Bounds on the charge dispersion of a superconducting island with Josephson energy −20 cos φ + 3 cos 2φ + 6 cos 3φ − 1.2 cos 6φ

A superconducting island has H = 4(n − g)² + V in units of its charging energy e²/2C, with V = −20 cos φ + 3 cos 2φ + 6 cos 3φ − 1.2 cos 6φ. The phase φ has period 2π, and n = −i d/dφ counts Cooper pairs, with no cut-off. The offset charge is g. V has local minima of −19.4 at φ ≈ ±0.936; a local minimum of 15.8 at φ = π; a local maximum of −12.2 at φ = 0; local maxima of 20.1 at φ ≈ ±2.58. Bound the charge dispersion, Δ, which is the ground energy at g = ½ minus that at g = 0.

Bounds, including derived ones, are rounded outwards (lower ones down, upper ones up). The relative width of Δ's interval comes from the printed numbers.

Gauging g away makes ψ periodic at g = 0 and antiperiodic at g = ½. Let E₀ be the lowest periodic level, and E₊ and E₋ the lowest even and odd antiperiodic ones, so that Δ = min(E₊, E₋) − E₀. In z = cos φ, V = −38.4z⁶ + 57.6z⁴ + 24z³ − 15.6z² − 38z − 1.8. Each of these states has the sign of a known function G, so μₜ = ∫zᵗ Gψ dφ are moments of a positive measure (Handy and Bessis). Write (H − E)Gh = GR, with primes for d/dz. Then ∫GRψ = 0 for h = zᵗ is their recursion, and their Hankel minors are nonnegative.
For E₀, with G = 1 and μ₀ = 1:
  R = (4z² − 4)h″ + 4zh′ + (−38.4z⁶ + 57.6z⁴ + 24z³ − 15.6z² − 38z − 1.8 − E)h
  −38.4μₜ₊₆ + 57.6μₜ₊₄ + 24μₜ₊₃ − 15.6μₜ₊₂ − 38μₜ₊₁ + [0.2(20t² − 9) − E]μₜ − 4t(t − 1)μₜ₋₂ = 0
  μ₆ = (−9 − 5E − 190μ₁ − 78μ₂ + 120μ₃ + 288μ₄)/192
  μ₇ = (11μ₁ − 5Eμ₁ − 190μ₂ − 78μ₃ + 120μ₄ + 288μ₅)/192
  μ₈ = (−107 − 15E − 570μ₁ − 92μ₂ − 10Eμ₂ − 20μ₃ + 708μ₄ + 240μ₅)/384
  μ₄μ₆ − μ₅² = (−9μ₄ − 5Eμ₄ − 190μ₁μ₄ − 78μ₂μ₄ + 120μ₃μ₄ + 288μ₄² − 192μ₅²)/192 ≥ 0
For E₊, with G = cos(φ/2) and μ₀ = 1:
  R = (4z² − 4)h″ + (8z − 4)h′ + (−38.4z⁶ + 57.6z⁴ + 24z³ − 15.6z² − 38z − 0.8 − E)h
  −38.4μₜ₊₆ + 57.6μₜ₊₄ + 24μₜ₊₃ − 15.6μₜ₊₂ − 38μₜ₊₁ + [0.8(5t² + 5t − 1) − E]μₜ − 4tμₜ₋₁ − 4t(t − 1)μₜ₋₂ = 0
  μ₆ = (−4 − 5E − 190μ₁ − 78μ₂ + 120μ₃ + 288μ₄)/192
  μ₇ = (−20 + 36μ₁ − 5Eμ₁ − 190μ₂ − 78μ₃ + 120μ₄ + 288μ₅)/192
  μ₈ = (−92 − 15E − 650μ₁ − 2μ₂ − 10Eμ₂ − 20μ₃ + 708μ₄ + 240μ₅)/384
  μ₄μ₆ − μ₅² = (−4μ₄ − 5Eμ₄ − 190μ₁μ₄ − 78μ₂μ₄ + 120μ₃μ₄ + 288μ₄² − 192μ₅²)/192 ≥ 0
For E₋, with G = sin(φ/2) and μ₀ = 1:
  R = (4z² − 4)h″ + (8z + 4)h′ + (−38.4z⁶ + 57.6z⁴ + 24z³ − 15.6z² − 38z − 0.8 − E)h
  −38.4μₜ₊₆ + 57.6μₜ₊₄ + 24μₜ₊₃ − 15.6μₜ₊₂ − 38μₜ₊₁ + [0.8(5t² + 5t − 1) − E]μₜ + 4tμₜ₋₁ − 4t(t − 1)μₜ₋₂ = 0
  μ₆ = (−4 − 5E − 190μ₁ − 78μ₂ + 120μ₃ + 288μ₄)/192
  μ₇ = (20 + 36μ₁ − 5Eμ₁ − 190μ₂ − 78μ₃ + 120μ₄ + 288μ₅)/192
  μ₈ = (−92 − 15E − 490μ₁ − 2μ₂ − 10Eμ₂ − 20μ₃ + 708μ₄ + 240μ₅)/384
  μ₄μ₆ − μ₅² = (−4μ₄ − 5Eμ₄ − 190μ₁μ₄ − 78μ₂μ₄ + 120μ₃μ₄ + 288μ₄² − 192μ₅²)/192 ≥ 0

An h with R > 0 contradicts this, and so excludes E. For G = 1 and E = −10.4,
  h = z⁴ + 2z³ − 3z² − 7z − 2.4
  h′ = 4z³ + 6z² − 6z − 7
  h″ = 12z² + 12z − 6
  R = −38.4z¹⁰ − 76.8z⁹ + 172.8z⁸ + 408z⁷ − 48.24z⁶ − 544.4z⁵ − 262.84z⁴ + 254.8z³ + 181.64z² − 45z + 3.36
R is positive for −1 < z < 1, with minimum 0.35 at z ≈ 0.945. Here h changes sign at z ≈ −0.450. Kept only where h < 0, so that hR < 0, the test function is a trial state of energy below E, so E₀ < −10.4.
For G = cos(φ/2) and E = −14,
  h = −z⁴ − 200z³ + 100z² + 200z + 200
  h′ = −4z³ − 600z² + 200z + 200
  h″ = −12z² − 1200z + 200
  R = 38.4z¹⁰ + 7680z⁹ − 3897.6z⁸ − 19224z⁷ − 6704.4z⁶ + 17078z⁵ + 22266.8z⁴ − 14344z³ − 4552z² + 640z + 1040
R is positive for −1 < z < 1. As h > 0 too, the local energy E + R/h exceeds E, and E₊ > −14 (Barta).
The table has the best bounds found as more moments are used, each with an exactly checked h. Diagonalization guides the search for E.

moments up to | E₀ | E₊ | E₋ | Δ | seconds
z⁶ | [−19.4, 20.2] | [−18.4, 21.2] | [−18.5, 21.1] | ≤ 40.5 | 0.09
z⁸ | [−17.7, −8.3] | [−16.4, −8.9] | [−9.8, 0.7] | ≤ 8.8 | 0.1
z¹⁰ | [−13.7, −10.9] | [−13.7, −10.8] | [−7.5, −4.4] | ≤ 2.9 | 0.1
z¹² | [−12.54, −11.96] | [−12.38, −12.16] | [−6.8, −5.3] | ≤ 0.38 | 0.1
z¹⁶ | [−12.293, −12.281] | [−12.292, −12.280] | [−5.978, −5.963] | ≤ 0.013 | 0.2
z²⁰ | [−12.28733, −12.28706] | [−12.28606, −12.28591] | [−5.97044, −5.97029] | [0.00100, 0.00142] | 0.4
z²⁴ | [−12.2871958, −12.2871938] | [−12.28598106, −12.28598064] | [−5.9703786, −5.9703753] | [0.00121274, 0.00121516] | 0.7
z²⁸ | [−12.28719481, −12.28719480] | [−12.28598087, −12.28598086] | [−5.97037684, −5.97037682] | [0.00121393, 0.00121395] | 1

The last interval for Δ has a width of 1.6×10⁻⁵ times its midpoint. At g = ½ the ground state is even about φ = 0 in this gauge, and the first excitation energy lies in [6.31560402, 6.31560405].

The same method gives Δ as the capacitance is scaled, with V and the unit of energy kept. The factor 3 was not tried, as diagonalization gives too small a Δ there.

factor | Δ
0.5 | [0.03170538, 0.03170600]
1 | [0.00121393, 0.00121395]
2 | [0.0000155693, 0.0000155706]